Bottom of the lowest band, from local energies, in a tetragonal lattice with space group P4cc

A particle in the infinite continuum has H = −∇² + V, where

V = −0.5 C₁ − 0.3 C₂ − 0.8 C₃
C₁ = cos x + cos y
C₂ = sin 2z
C₃ = sin 2x sin y cos z − sin x sin 2y cos z

The coordinates are the phases bᵢ·r of the cell's reciprocal basis, so ∇² = ∂x² + ∂y² + 1.5∂z², with energies in units of ħ²b₁²/2m. Reciprocal vectors G = (h, j, l) have integer entries, and |G|² = h² + j² + 1.5l². Bound the least energy E₀, which is measured from V's mean.

Bounds are rounded outwards (lower ones down, upper ones up). Percentages come from the printed numbers.

Term by term V ≥ −(0.5×2 + 0.3×1 + 0.8×2) = −2.9, and subdividing the cell proves V ≥ v = −1.43. To improve on E₀ ≥ −1.43, write H = (∇ + ∇S)†·(∇ + ∇S) + ε, with S real and periodic. Here ε = V + ∇²S − |∇S|² is the local energy of exp(−S). The first term is nonnegative and annihilates exp(−S), so min ε ≤ E₀ ≤ max ε (Barta).

Build S from C₁, C₂ and C₃. Each symmetrized wave C below has −∇²C = tC, so its coefficient in ∇Cᵢ·∇Cⱼ is that in CᵢCⱼ times (tᵢ + tⱼ − t)/2.

wave | t | size at most
C₁ | 1 | 2
C₂ | 6 | 1
C₃ | 6.5 | 2
C₄ = cos x cos y | 2 | 1
C₅ = cos 2x + cos 2y | 4 | 2
C₆ = cos 2z | 6 | 1
C₇ = sin 2x sin y sin z − sin x sin 2y sin z | 6.5 | 2
C₈ = cos x sin 2z + cos y sin 2z | 7 | 2
C₉ = cos x cos y cos 2z | 8 | 1
C₁₀ = cos 3x cos y + cos x cos 3y | 10 | 2
C₁₁ = cos 2x cos 2z + cos 2y cos 2z | 10 | 2
C₁₂ = sin 3x sin y cos z − sin x sin 3y cos z | 11.5 | 2
C₁₃ = cos 4x + cos 4y | 16 | 2
C₁₄ = cos 3x cos y cos 2z + cos x cos 3y cos 2z | 16 | 2
C₁₅ = cos 3x cos 3y | 18 | 1
C₁₆ = sin 2x sin y sin 3z − sin x sin 2y sin 3z | 18.5 | 2
C₁₇ = cos 4x cos 2y + cos 2x cos 4y | 20 | 2
C₁₈ = cos 4x cos 2z + cos 4y cos 2z | 22 | 2
C₁₉ = cos 3x cos 3y cos 2z | 24 | 1
C₂₀ = cos 4z | 24 | 1
C₂₁ = cos 4x cos 2y cos 2z + cos 2x cos 4y cos 2z | 26 | 2

C₁² = 1 + 2 C₄ + (1/2) C₅, so |∇C₁|² = 1 − (1/2) C₅
C₁C₂ = C₈, so ∇C₁·∇C₂ = 0
C₁C₃ = (1/2) C₁₂, so ∇C₁·∇C₃ = −C₁₂
C₂² = 1/2 − (1/2) C₂₀, so |∇C₂|² = 3 + 3 C₂₀
C₂C₃ = (1/2) C₇ + (1/2) C₁₆, so ∇C₂·∇C₃ = (3/2) C₇ − (3/2) C₁₆
C₃² = 1/4 − (1/4) C₄ − (1/8) C₅ + (1/4) C₆ − (1/4) C₉ + (1/4) C₁₀ − (1/8) C₁₁ − (1/8) C₁₃ + (1/4) C₁₄ − (1/4) C₁₅ + (1/8) C₁₇ − (1/8) C₁₈ − (1/4) C₁₉ + (1/8) C₂₁, so |∇C₃|² = 13/8 − (11/8) C₄ − (9/16) C₅ + (7/8) C₆ − (5/8) C₉ + (3/8) C₁₀ − (3/16) C₁₁ + (3/16) C₁₃ − (3/8) C₁₄ + (5/8) C₁₅ − (7/16) C₁₇ + (9/16) C₁₈ + (11/8) C₁₉ − (13/16) C₂₁

For S = s₁C₁ + s₂C₂ + s₃C₃, ε has mean −s₁² − 3 s₂² − 1.625 s₃², and its terms include C₁ times −0.5 − s₁, C₂ times −0.3 − 6 s₂ and C₃ times −0.8 − 6.5 s₃.

The coefficients −0.5, −0.05 and −8/65 would make ∇²S cancel V. Tuned for a term-by-term estimate, S = −0.38 C₁ − 0.05 C₂ − 0.12 C₃ gives
ε = −0.1753 − 0.12 C₁ − 0.02 C₃ + 0.0198 C₄ + 0.0803 C₅ − 0.0126 C₆ − 0.018 C₇ + 0.009 C₉ − 0.0054 C₁₀ + 0.0027 C₁₁ + 0.0912 C₁₂ − 0.0027 C₁₃ + 0.0054 C₁₄ − 0.009 C₁₅ + 0.018 C₁₆ + 0.0063 C₁₇ − 0.0081 C₁₈ − 0.0198 C₁₉ − 0.0075 C₂₀ + 0.0117 C₂₁.
The waves add up to at most 0.8573 in size, so E₀ ≥ −1.033.

Tuned for the true minimum, S = −0.32 C₁ − 0.048 C₂ − 0.1 C₃ gives
ε = −0.125562 − 0.18 C₁ − 0.012 C₂ − 0.15 C₃ + 0.01375 C₄ + 0.056825 C₅ − 0.00875 C₆ − 0.0144 C₇ + 0.00625 C₉ − 0.00375 C₁₀ + 0.001875 C₁₁ + 0.064 C₁₂ − 0.001875 C₁₃ + 0.00375 C₁₄ − 0.00625 C₁₅ + 0.0144 C₁₆ + 0.004375 C₁₇ − 0.005625 C₁₈ − 0.01375 C₁₉ − 0.006912 C₂₀ + 0.008125 C₂₁.
At (0, 0, 0), ε ≈ −0.374, and subdivision proves −0.408 ≤ ε ≤ 0.38 everywhere.

Since min ε is concave in S, it can be maximized numerically, and then proved by subdivision. The listed waves join S in order of their terms' sizes in the last ε above. The shortfall is measured from the upper end of −0.25309 ≤ E₀ ≤ −0.25308, which Ritz's method and a Schur complement give in 486 fully symmetric functions (the ground state is positive, so it has that symmetry).

waves in S | rounded coefficients of C₁, C₂, C₃ | E₀ ≥ | relative shortfall | time
C₁, C₂ and C₃ | −0.33, −0.049, −0.10 | −0.390 | 54% | 0.3 s
+ C₅, C₁₂ | −0.41, −0.049, −0.11 | −0.329 | 30% | 0.5 s
+ C₇, C₁₆, C₂₁ | −0.42, −0.049, −0.12 | −0.326 | 29% | 0.6 s
+ C₄, C₆, C₁₇, C₁₈, C₁₉ | −0.43, −0.049, −0.12 | −0.299 | 18% | 0.7 s
+ C₈, C₉, C₁₀, C₁₁, C₁₃, C₁₄, C₁₅, C₂₀ | −0.44, −0.050, −0.12 | −0.276 | 9.1% | 0.7 s
+ 21 more from the previous row's ε | −0.46, −0.050, −0.12 | −0.2587 | 2.2% | 1.6 s

Second-order perturbation theory gives −0.5²×1/1 − 0.3²×(1/2)/6 − 0.8²×(1/4)/6.5 ≈ −0.2821, which is provably too low, by about 11% of |E₀|.

Scale V by λ, and compare the first row's bound and relative shortfall with those of the Schur complement on the 9 functions of least t, which lowers λV among the rest to a floor proved afresh for each λ. Barta's bounds use the unrounded coefficients.

λ | E₀ at most | floor of λV | rounded coefficients in S | Barta | Schur
0.25 | −0.01749038 | −0.357 | −0.11, −0.012, −0.030 | −0.0367 (110%) | −0.01749097 (0.0034%)
1 | −0.25308 | −1.43 | −0.33, −0.049, −0.10 | −0.390 (54%) | −0.25351 (0.17%)
4 | −2.33 | −5.71 | −0.74, −0.17, −0.34 | −2.74 (18%) | −2.45 (5.2%)
16 | −13.8 | −22.9 | −1.3, −0.48, −0.88 | −15.5 (12%) | −20.1 (46%)

Barta's bound is the higher only at λ = 16.